A biaxial molecular magnet of spin 5 in a field along its easy axis: bounds from sums of squares

A giant spin has the anisotropy D S_z² + E′(S_x² − S_y²), with D = 1 and E′ = −0.2, so that x is its easy axis and z its hard one. The Zeeman field is (12, 0, 0). On the 11 states of S = 5, with [S_x, S_y] = iS_z,
H = −0.2 S_x² + 0.2 S_y² + S_z² − 12 S_x.
Bound the lowest eigenvalue E.

Bounds are rounded outwards (lower ones down, upper ones up). Gaps and percentages come from the printed numbers, unless stated otherwise.

A coherent state along the unit vector n has ⟨S_x²⟩ = 22.5 n_x² + 2.5, so ⟨H⟩ = −4.5 n_x² + 4.5 n_y² + 22.5 n_z² − 60 n_x + 2.5. At n = (1, 0, 0), E ≤ −62.000. At the unrounded minimum the curvatures of ⟨H⟩/S are 15.60 and 22.80, so harmonic fluctuations would lower its −62.0000 by (√22.80 − √15.60)²/4, to −62.1703 (uncertified). With m the projection on the unrounded best n, the states m = 4 and 3 lie 19.2 and 36.8 above m = 5, and |⟨5|H|3⟩| ≈ 2.68. Mixing m ≥ 3 gives E ≤ −62.1946 and m ≥ 1 gives E ≤ −62.1967.

Berezin–Lieb. H is an integral over coherent-state projectors, which resolve the identity, of a function found by S_x → 6 n_x and S_x² → 6·6.5 n_x² − 3. So E is at least that function's minimum on the sphere. The function is −7.8 n_x² + 7.8 n_y² + 39 n_z² − 72 n_x − 3. Adding 43.68 (n² − 1) and completing squares, E ≥ −3 − 43.68 − 36²/35.88 ≥ −82.801.

Real squares. Adding 1.3 times the Casimir S_x² + S_y² + S_z² = 30 gives H + 39 = 1.1 S_x² + 1.5 S_y² + 2.3 S_z² − 12 S_x. Completing each square, E ≥ −39 − 6²/1.1 ≥ −71.728. Equality would need the sharp values S_x ≈ 5.45, S_y = 0 and S_z = 0, against ΔS_y ΔS_z ≥ |⟨S_x⟩|/2 ≈ 2.725.

Complex squares are positive too, and bring in the commutators:
A = 1.0244 S_x − 5.11, A†A = 1.04939536 S_x² − 10.469368 S_x + 26.1121,
B = 2.2244 S_z − 1.78 iS_y, B†B = 3.1684 S_y² + 4.94795536 S_z² − 3.959432 S_x.
With 1.2244 times the Casimir,
H + 36.732 = 1.0244 S_x² + 1.4244 S_y² + 2.2244 S_z² − 12 S_x = A†A/1.0244 + B†B/2.2244 + r S_y² − 5.11²/1.0244,
where r = 1.4244 − 1.78²/2.2244 ≈ 1.6×10⁻⁵ > 0. So E ≥ −36.732 − 5.11²/1.0244 ≥ −62.223.

Diagonalization gives E ≤ −62.196745, which is about 0.197 below the best coherent state's −62.0000. Gaps are shares of that 0.197. The ground state's unrounded moments give ⟨A†A/1.0244⟩ ≈ 0.022, ⟨B†B/2.2244⟩ ≈ 0.0030 and ⟨r S_y²⟩ ≈ 4.8×10⁻⁵. The harmonic estimate is too high by 13%. The best sums of squares of polynomials of degree d in the spin give these bounds, beside the (uncertified) moments of their dual solutions. Each row has its own certificate, which isn't printed, so d = 1 can beat the rounded squares above.
d | operators | E ≥ | gap | ⟨S_x²⟩ | ⟨S_y²⟩ | ⟨S_z²⟩ | ⟨S_x⟩ | time
1 | 4 | −62.222091 | 13% | 24.89 | 3.12 | 2.00 | 4.99 | 20 ms
2 | 9 | −62.196746 | 0.00051% | 24.91 | 3.04 | 2.05 | 4.99 | 70 ms
exact | – | −62.196746 | – | 24.91 | 3.04 | 2.05 | 4.99 | –

For other spins, with the linear terms multiplied by S/5, the energy, that scale and each method's gap are below. The row S = 5 uses the figures above, and the others unrounded ones.
S | E ≤ | scale | Berezin–Lieb | real squares | d = 1 | d = 2
5/2 | −14.845 | 0.0953 | 11233% | 4883% | 27% | ≤0.01%
5 | −62.196 | 0.197 | 10459% | 4838% | 13% | 0.00051%
10 | −254.398 | 0.399 | 10127% | 4842% | 6.3% | ≤0.01%
20 | −1028.803 | 0.803 | 9961% | 4844% | 3.1% | ≤0.01%